Intermediate Hamiltonians for a sum of two powers

In the continuum in three dimensions, H = −∇² + V(r) (ħ = 1, mass ½), with V(r) = r² + r^(3/2). Bound the lowest level E with ℓ = 0 and with ℓ = 1, by splitting off a solvable harmonic Hamiltonian H₀ and projecting the rest on N functions. Errors, in brackets, are relative to the kinetic energy.

Bounds are rounded outwards (lower ones down, upper ones up). Errors come from the printed numbers.

Write H = H₀ + W with W > 0. By Cauchy–Schwarz, W ≥ Σ|i⟩(B⁻¹)ᵢⱼ⟨j| for any N functions, where Bᵢⱼ = ⟨i|1/W|j⟩. Bazley takes H₀'s lowest eigenstates, so the levels are bounded below by those of an N×N matrix, but capped at the first level of H₀ that is left out. Ritz's upper bound uses ⟨i|W|j⟩ in place of B⁻¹. Integrals and eigenvalues are enclosed in interval arithmetic, and errors are measured from the middle of a validated node count's interval. The tables give that matrix's lowest eigenvalue, the cap, and the resulting bounds.

For ℓ = 0, 4.1533520 < E < 4.1533521, with a kinetic energy near 1.95, and the next level is between 9.203585 and 9.203587, with a kinetic energy near 4.35. The base potential r² leaves W = r^(3/2). H₀'s levels begin 3, 7 and 11, and its first two reduced radial functions are r e^(−r²/2) and (1 − 2r²/3)r e^(−r²/2). In the first, ⟨1/W⟩ ≈ 1.3827347, whose inverse 0.723205 replaces ⟨W⟩ ≈ 1.27846. For N = 2, with normalized functions, B ≈ [[1.3827347, 0.84674860], [0.84674860, 1.2098928]] and B⁻¹ ≈ [[1.26561, −0.885741], [−0.885741, 1.44641]].
N | matrix's lowest | cap | lower | Ritz | lower, next level
1 | 3.723 | 7 | 3.72 (22%) | 4.28 (6.5%) | 7.00 (51%)
2 | 4.0857 | 11 | 4.085 (3.5%) | 4.1614 (0.41%) | 8.62 (13%)
3 | 4.1414 | 15 | 4.141 (0.63%) | 4.15412 (0.039%) | 9.04 (3.8%)
4 | 4.14975 | 19 | 4.1497 (0.19%) | 4.15348 (0.0066%) | 9.174 (0.68%)
6 | 4.152469 | 27 | 4.15246 (0.046%) | 4.153365 (0.00066%) | 9.2006 (0.069%)

Lowering the base to r² − 6 makes W more nearly constant, but lowers the caps. In its lowest state, ⟨1/W⟩ ≈ 0.1388883, whose inverse 7.20003 replaces ⟨W⟩ ≈ 7.27846. For N = 2, with normalized functions, B ≈ [[0.13888827, 0.013460716], [0.013460716, 0.12295239]] and B⁻¹ ≈ [[7.277247, −0.7967064], [−0.7967064, 8.220452]].
N | matrix's lowest | cap | lower | Ritz | lower, next level
1 | 4.2000 | 1 | 1.00 (162%) | 4.28 (6.5%) | 1.00 (189%)
2 | 4.15201 | 5 | 4.1520 (0.069%) | 4.1614 (0.41%) | 5.00 (97%)
3 | 4.152794 | 9 | 4.15279 (0.029%) | 4.15412 (0.039%) | 9.00 (4.7%)
4 | 4.153179 | 13 | 4.15317 (0.0093%) | 4.15348 (0.0066%) | 9.2021 (0.034%)
6 | 4.1533170 | 21 | 4.153317 (0.0018%) | 4.153365 (0.00066%) | 9.20343 (0.0036%)
The cap sets the lower bound on E at N = 1.
The lowered base gives the better lower bound on E at N = 2, 3, 4 and 6.

For ℓ = 1, 6.74589908 < E < 6.74589909, with a kinetic energy near 3.17, and the next level is between 11.697915 and 11.697916, with a kinetic energy near 5.54. With the base r², H₀'s levels begin 5, 9 and 13, and its first two reduced radial functions are r²e^(−r²/2) and (1 − 2r²/5)r²e^(−r²/2). In the first, ⟨1/W⟩ ≈ 0.691367, whose inverse 1.44641 replaces ⟨W⟩ ≈ 1.91769. For N = 2, with normalized functions, B ≈ [[0.6913673, 0.3279443], [0.3279443, 0.6395148]] and B⁻¹ ≈ [[1.91133, −0.980131], [−0.980131, 2.06630]].
N | matrix's lowest | cap | lower | Ritz | lower, next level
1 | 6.446 | 9 | 6.44 (9.6%) | 6.92 (5.5%) | 9.00 (49%)
2 | 6.6917 | 13 | 6.691 (1.7%) | 6.758 (0.38%) | 11.28 (7.5%)
3 | 6.73821 | 17 | 6.7382 (0.24%) | 6.74687 (0.031%) | 11.56 (2.5%)
4 | 6.74426 | 21 | 6.7442 (0.054%) | 6.74603 (0.0041%) | 11.674 (0.43%)
6 | 6.7456696 | 29 | 6.74566 (0.0075%) | 6.7459068 (0.00024%) | 11.6964 (0.027%)

Lowering the base to r² − 6 makes W more nearly constant, but lowers the caps. In its lowest state, ⟨1/W⟩ ≈ 0.12789764, whose inverse 7.81875 replaces ⟨W⟩ ≈ 7.91769. For N = 2, with normalized functions, B ≈ [[0.12789764, 0.013554277], [0.013554277, 0.11616174]] and B⁻¹ ≈ [[7.916649, −0.9237504], [−0.9237504, 8.716474]].
N | matrix's lowest | cap | lower | Ritz | lower, next level
1 | 6.8188 | 3 | 3.00 (118%) | 6.92 (5.5%) | 3.00 (157%)
2 | 6.745007 | 7 | 6.74500 (0.028%) | 6.758 (0.38%) | 7.00 (85%)
3 | 6.745335 | 11 | 6.74533 (0.018%) | 6.74687 (0.031%) | 11.00 (13%)
4 | 6.745757 | 15 | 6.74575 (0.0047%) | 6.74603 (0.0041%) | 11.6963 (0.029%)
6 | 6.7458809 | 23 | 6.745880 (0.00060%) | 6.7459068 (0.00024%) | 11.69778 (0.0024%)
The cap sets the lower bound on E at N = 1.
The lowered base gives the better lower bound on E at N = 2, 3, 4 and 6.